Is the CCSD density matrix that of any state? ClNC with N–Cl at 2.3 Å, (6e, 6o)

The model geometry is linear, with these bond lengths in Å: C–N 1.18; N–Cl 1.62. From there N–Cl is set to 2.3 Å, the pieces moving rigidly. H is the Coulomb Hamiltonian of 6 electrons in the 6 natural orbitals of a ¹A₁ CASSCF/def2-SVP solution, with 12 inner orbitals (8 a₁, 2 b₁, 2 b₂) kept full. This finite model is defined by its integrals in double precision, and its lower bounds say nothing about the continuum.

Orbitals (C2v labels; main atomic weights):
1 (b₁), 2 (b₂): π(C–N); N 2p 67%, C 2p 33%
3 (a₁): σ(N–Cl); Cl 3p 43%, N 2p 38%
4 (a₁): σ*(N–Cl); Cl 3p 56%, N 2p 27%
5 (b₁), 6 (b₂): π*(C–N); C 2p 63%, N 2p 32%

The determinant Φ with occupations |222000⟩ lies at −551.3672 hartree. E is H's lowest singlet eigenvalue, in millihartree (mEh) from there, and −E will be called the correlation energy. Which positivity conditions do the CCSD moments break, and does that take the CCSD energy below E?

Energy bounds are rounded outwards (lower ones down, upper ones up), and the Hartree–Fock, MP2, CCSD and CCSD(T) energies towards E. The bounds' gaps, and the percentages that follow, come from the printed numbers.

⟨H⟩ is linear in the one- and two-electron density matrices (the moments), so its minimum under conditions that every state obeys is a lower bound, here certified in interval arithmetic. The minimizing moments are called the optimum. With annihilators a, occupations n = a†a and their total N, ⟨B†B⟩ ≥ 0 for any linear combination B of monomials aa (D), a†a† (Q) or a†a (G). For aaa (T1) or a†aa (T2), the three-electron terms cancel in ⟨B†B + BB†⟩ ≥ 0. The moments are spin-invariant, and obey the sum rules ⟨X(N − 6)⟩ = ⟨XS_z⟩ = 0 for X = 1 or a†a.

Full CI (55 ¹A₁ functions) gives a state Ψ with the leading weights |222000⟩ 0.857, |220200⟩ 0.077, |112011⟩ 0.017, |022020⟩ 0.013, |202002⟩ 0.013, |121110⟩ 0.0075. Ψ proves E ≤ −147.462 and is numerically exact, so a lower bound's gap to that is its own slack. MP2, CCSD (iterated from the CISD amplitudes) and CCSD(T) are floating-point values for the same H, on the restricted Hartree–Fock solution that Φ relaxes to. Its HOMO–LUMO gap is 0.44 hartree. In mEh from Φ, it lies at −0.633, MP2 at −120.783, CCSD at −145.868 and CCSD(T) at −146.287.

The CCSD moments are symmetrized matrix elements between its left (Λ) and right states. They obey the sum rules and give its energy, but since the two states differ, squares need not be positive. Like the optima, they are uncertified. In this selection, n with no arrow counts both spins, and S is an orbital's spin.
rounded mean of | Ψ | CCSD | DQG+T1+T2 | DQG
n₁, n₂ | 1.941 | 1.943 | 1.939 | 1.921
n₃ | 1.819 | 1.819 | 1.818 | 1.808
n₄ | 0.182 | 0.182 | 0.182 | 0.216
n₅, n₆ | 0.059 | 0.056 | 0.061 | 0.067
a†₄↑a†₄↓a₃↓a₃↑ | −0.273 | −0.273 | −0.272 | −0.282
a†₅↑a†₅↓a₁↓a₁↑ | −0.120 | −0.119 | −0.121 | −0.132
a†₆↑a†₆↓a₁↓a₁↑ | −0.015 | −0.015 | −0.015 | −0.011
S₁·S₅ | −0.013 | −0.012 | −0.013 | −0.014
S₁·S₂ | −0.006 | −0.006 | −0.007 | −0.013

An eigenvalue is the least value of a condition's mean square over B with coefficients of norm 1. For the CCSD moments:
condition | eigenvalue | its operator B
D | −0.00062 | 0.67 a₄↓a₄↑ − 0.50 a₅↓a₅↑ − 0.50 a₆↓a₆↑ + 0.19 a₃↓a₃↑ + …
Q | −0.00062 | 0.73 a†₃↑a†₃↓ − 0.46 a†₁↑a†₁↓ − 0.46 a†₂↑a†₂↓ + 0.21 a†₄↑a†₄↓ + …
G | −0.00078 | 0.41 a†₁↑a₅↑ − 0.41 a†₁↓a₅↓ − 0.41 a†₂↑a₆↑ + 0.41 a†₂↓a₆↓ − 0.39 a†₃↑a₄↑ + …
T1 | −0.00001 | 0.56 a₅↑a₄↓a₁↑ − 0.56 a₆↑a₄↓a₂↑ − 0.31 a₅↓a₄↑a₁↑ + 0.31 a₆↓a₄↑a₂↑ − 0.25 a₅↑a₄↑a₁↓ + …
T2 | −0.0015 | 0.54 n₄↓a₃↑ + 0.48 n₄↑a₃↑ − 0.40 a†₃↓a₄↓a₄↑ − 0.34 n₃↓a₃↑ + 0.16 n₅↓a₃↑ + …

CCSD violates D, for example on orbitals 1 [π(C–N)] and 5, 6 [π*(C–N)]. Take B₁ = a₁↓a₁↑, B₂ = a₆↓a₆↑ and B₃ = a₅↓a₅↑.
rounded mean of | Ψ | CCSD
B₁†B₁ = n₁↑n₁↓ | 0.95703 | 0.95819
B₂†B₂ = n₆↑n₆↓ | 0.01578 | 0.01470
B₃†B₃ = n₅↑n₅↓ | 0.01578 | 0.01470
B₁†B₂ = a†₁↑a†₁↓a₆↓a₆↑ | −0.01492 | −0.01488
B₁†B₃ = a†₁↑a†₁↓a₅↓a₅↑ | −0.11986 | −0.11886
B₂†B₃ = a†₆↑a†₆↓a₅↓a₅↑ | 0.00363 | 0.00372
For B = B₁ − B₂ + 8B₃, the last column gives ⟨B†B⟩ = 0.95819 + 0.01470 + 64×0.01470 + 2×0.01488 − 16×0.11886 − 16×0.00372 = −0.01783, against 0.03673 in Ψ.

CCSD violates Q, for example on orbitals 3 [σ(N–Cl)] and 4 [σ*(N–Cl)]. Take B₁ = a†₄↑a†₄↓ and B₂ = a†₃↑a†₃↓.
rounded mean of | Ψ | CCSD
B₁†B₁ = (1−n₄↑)(1−n₄↓) = 1 − n₄↑ − n₄↓ + n₄↑n₄↓ | 0.90135 | 0.90083
B₂†B₂ = (1−n₃↑)(1−n₃↓) = 1 − n₃↑ − n₃↓ + n₃↑n₃↓ | 0.08269 | 0.08223
B₁†B₂ = a₄↓a₄↑a†₃↑a†₃↓ = a†₃↑a†₃↓a₄↓a₄↑ | −0.27254 | −0.27265
In the last column the cross term's size exceeds the Cauchy–Schwarz limit √(0.90083×0.08223) = 0.27217. For B = 3B₁ + 10B₂, ⟨B†B⟩ = 9×0.90083 + 100×0.08223 − 60×0.27265 = −0.02853, against 0.02875 in Ψ.

CCSD violates G, for example on orbitals 1 [π(C–N)], 3 [σ(N–Cl)], 4 [σ*(N–Cl)] and 5 [π*(C–N)]. Take B₁ = a†₄↑a₁↓ and B₂ = a†₃↑a₅↓.
rounded mean of | Ψ | CCSD
B₁†B₁ = n₁↓(1−n₄↑) = n₁↓ − n₁↓n₄↑ | 0.88486 | 0.88318
B₂†B₂ = (1−n₃↑)n₅↓ = n₅↓ − n₃↑n₅↓ | 0.00496 | 0.00219
B₁†B₂ = a†₁↓a₄↑a†₃↑a₅↓ = a†₁↓a†₃↑a₅↓a₄↑ | 0.04636 | 0.04506
In the last column the cross term's size exceeds the Cauchy–Schwarz limit √(0.88318×0.00219) = 0.04398. For B = B₁ − 18B₂, ⟨B†B⟩ = 0.88318 + 324×0.00219 − 36×0.04506 = −0.02942, against 0.82294 in Ψ.

The lower bounds L are:
conditions | L | gap over −E | seconds
DQ | −673.992 | 357% | 0.04
DQG | −158.541 | 7.5% | 0.06
DQG+T1 | −151.203 | 2.5% | 0.1
DQG+T1+T2 | −148.427 | 0.65% | 0.4
Each comes with an identity ⟨H⟩ − L = a sum of squares, which holds for any moments that obey the sum rules. Split by condition, the certificates found give, in mEh:
certificate | moments | D | Q | G | T1 | T2 | rounding | ⟨H⟩ − L
DQ | Ψ | 298.322 | 228.206 | – | – | – | 0.002 | 526.530
DQ | CCSD | 299.917 | 228.206 | – | – | – | 0.001 | 528.124
DQG | Ψ | 1.253 | 1.850 | 7.975 | – | – | 0.001 | 11.079
DQG | CCSD | 1.303 | 1.804 | 9.566 | – | – | 0.000 | 12.673
DQG+T1 | Ψ | 0.672 | 0.059 | 2.124 | 0.885 | – | 0.001 | 3.741
DQG+T1 | CCSD | 0.025 | −0.136 | 4.521 | 0.926 | – | −0.001 | 5.335
DQG+T1+T2 | Ψ | 0.000 | 0.038 | 0.525 | 0.005 | 0.395 | 0.002 | 0.965
DQG+T1+T2 | CCSD | 0.000 | −0.104 | 2.041 | 0.007 | 0.615 | 0.000 | 2.559

CCSD is at least 1.594 mEh above E (about 1.1% of −E), although no state has its moments. CCSD(T) is at least 1.175 mEh above E (about 0.80% of −E). MP2 is at least 26.679 mEh above E (about 18% of −E).